Three electrons in a box with two barriers, in one dimension

Three electrons (ħ = m = 1) move in the continuum between hard walls at x = ±6, in the potential v(x) = 2χ[−2.5, −1.5] + 0.5χ[1.5, 2.5], where χ is 1 on its interval and 0 elsewhere. They have the softened Coulomb repulsion w(r) = 0.5/√(r² + 0.25). E is the lowest doublet, and E′ the lowest quartet.

Bounds, including those on w, one-electron levels and Onsager's cost, are rounded outwards (lower ones down, upper ones up). Tabulated gaps come from the printed numbers.

The lowest one-electron levels are:
orbital | free wavenumber | energy to first order in v | certified at least
1 | (1/12)π | 0.034 + 0.311 | 0.171
2 | (1/6)π | 0.137 + 0.308 | 0.292
3 | (1/4)π | 0.308 + 0.021 | 0.325
4 | (1/3)π | 0.548 + 0.294 | 0.800
Dropping w gives E ≥ 2 × 0.171 + 0.292 = 0.634, and w ≥ w(12) ≥ 0.041 for each of three pairs raises that to 0.757.

Onsager: w is positive definite, so the three electrons with countercharges 0.6, 0.7 and 0.7 at −4, 0.5 and 3.75 have energy ≥ 0, self-terms included. In place of their repulsion, v gains 0.6w(|x + 4|) + 0.7w(|x − 0.5|) + 0.7w(|x − 3.75|), at a cost of ½(3 + 0.6² + 0.7² + 0.7²)w(0) + 0.49w(3.25) + 0.42w(4.5) + 0.42w(7.75) ≤ 2.318. The new levels give E ≥ 2 × 0.768 + 0.827 − 2.318 = 0.045, worse than dropping w.

A preliminary trial state gives E ≤ 1.11. Bazley's inequality w ≥ P[P(w + c)⁻¹P]⁻¹P − c holds for any projection P and shift c > 0. If P keeps the orbital products with energy under the cutoff 1.11 + 3c, all others stay at or above 1.11, and a finite matrix gives the bound. Projected singly, the pairs in the orbitals (1,1,2), even or odd under exchange, would trade means for harmonic means:
pair | number | ⟨w⟩ | 1/⟨1/(w + 0.1)⟩ − 0.1
(1,1) even | 1 | 0.375 | 0.263
(1,2) odd | 1.5 | 0.196 − 0.076 ≈ 0.120 | 0.106
(1,2) even | 0.5 | 0.196 + 0.076 ≈ 0.272 | 0.159
First order is about 0.634 + 0.375 + 1.5 × 0.120 + 0.5 × 0.272 ≈ 1.325. The cutoff 1.41 keeps 14 doublets and gives 1.095. The best trial state's main configurations in the first eight orbitals have these uncertified weights.
orbitals | energy | in that matrix's lowest state | in the best trial state
(1,1,2) | 2 × 0.171 + 0.292 = 0.634 | 0.5429 | 0.5168
(1,1,3) | 2 × 0.171 + 0.325 = 0.667 | 0.2785 | 0.2646
(2,3,3) | 0.292 + 2 × 0.325 = 0.942 | 0.0914 | 0.1112
(2,2,3) | 2 × 0.292 + 0.325 = 0.909 | 0.0639 | 0.0766
(1,2,3) | 0.171 + 0.292 + 0.325 = 0.788 | 0.0094 | 0.0108
(1,2,4) | 0.171 + 0.292 + 0.800 = 1.263 | 0.0063 | 0.0080
(1,3,4) | 0.171 + 0.325 + 0.800 = 1.296 | 0.0039 | 0.0051
all others | – | 0.0037 | 0.0069

Rayleigh–Ritz gives upper bounds, and gaps are relative to w's effect, 0.472.
c | cutoff | states | lower | upper | gap | time
0.1 | 1.41 | 14 | 1.095 | 1.112 | 3.6% | 30 ms
0.3 | 2.01 | 38 | 1.1031 | 1.1071 | 0.85% | 30 ms
1 | 4.11 | 143 | 1.10540 | 1.10628 | 0.19% | 40 ms
2 | 7.11 | 380 | 1.10587 | 1.10609 | 0.047% | 90 ms
5 | 16.11 | 1502 | 1.106001 | 1.106046 | 0.0095% | 1.3 s
So 1.106001 ≤ E ≤ 1.106046. Even without w, the enclosures of the orbital energies would leave a gap of 3.4×10⁻⁵. The trial state has ⟨Σw⟩ ≈ 0.390 and largest natural occupations 1.607, 1.001, 0.388, 0.004.

The same method encloses the other state.
state | bound without w | main orbitals and weight | lower | upper | minus E
lowest quartet | 0.788 | (1,2,3), 99% | 1.143390 | 1.143421 | [0.037344, 0.037420]

Other repulsions give:
w | E | E′ − E
0.05/√(r² + 0.25) | [0.69798, 0.69803] | [0.12746, 0.12755]
0.125/√(r² + 0.25) | [0.77870, 0.77877] | [0.10056, 0.10068]
0.25/√(r² + 0.25) | [0.89801, 0.89810] | [0.07016, 0.07029]
0.75/√(r² + 0.25) | [1.29339, 1.29356] | [0.02182, 0.02203]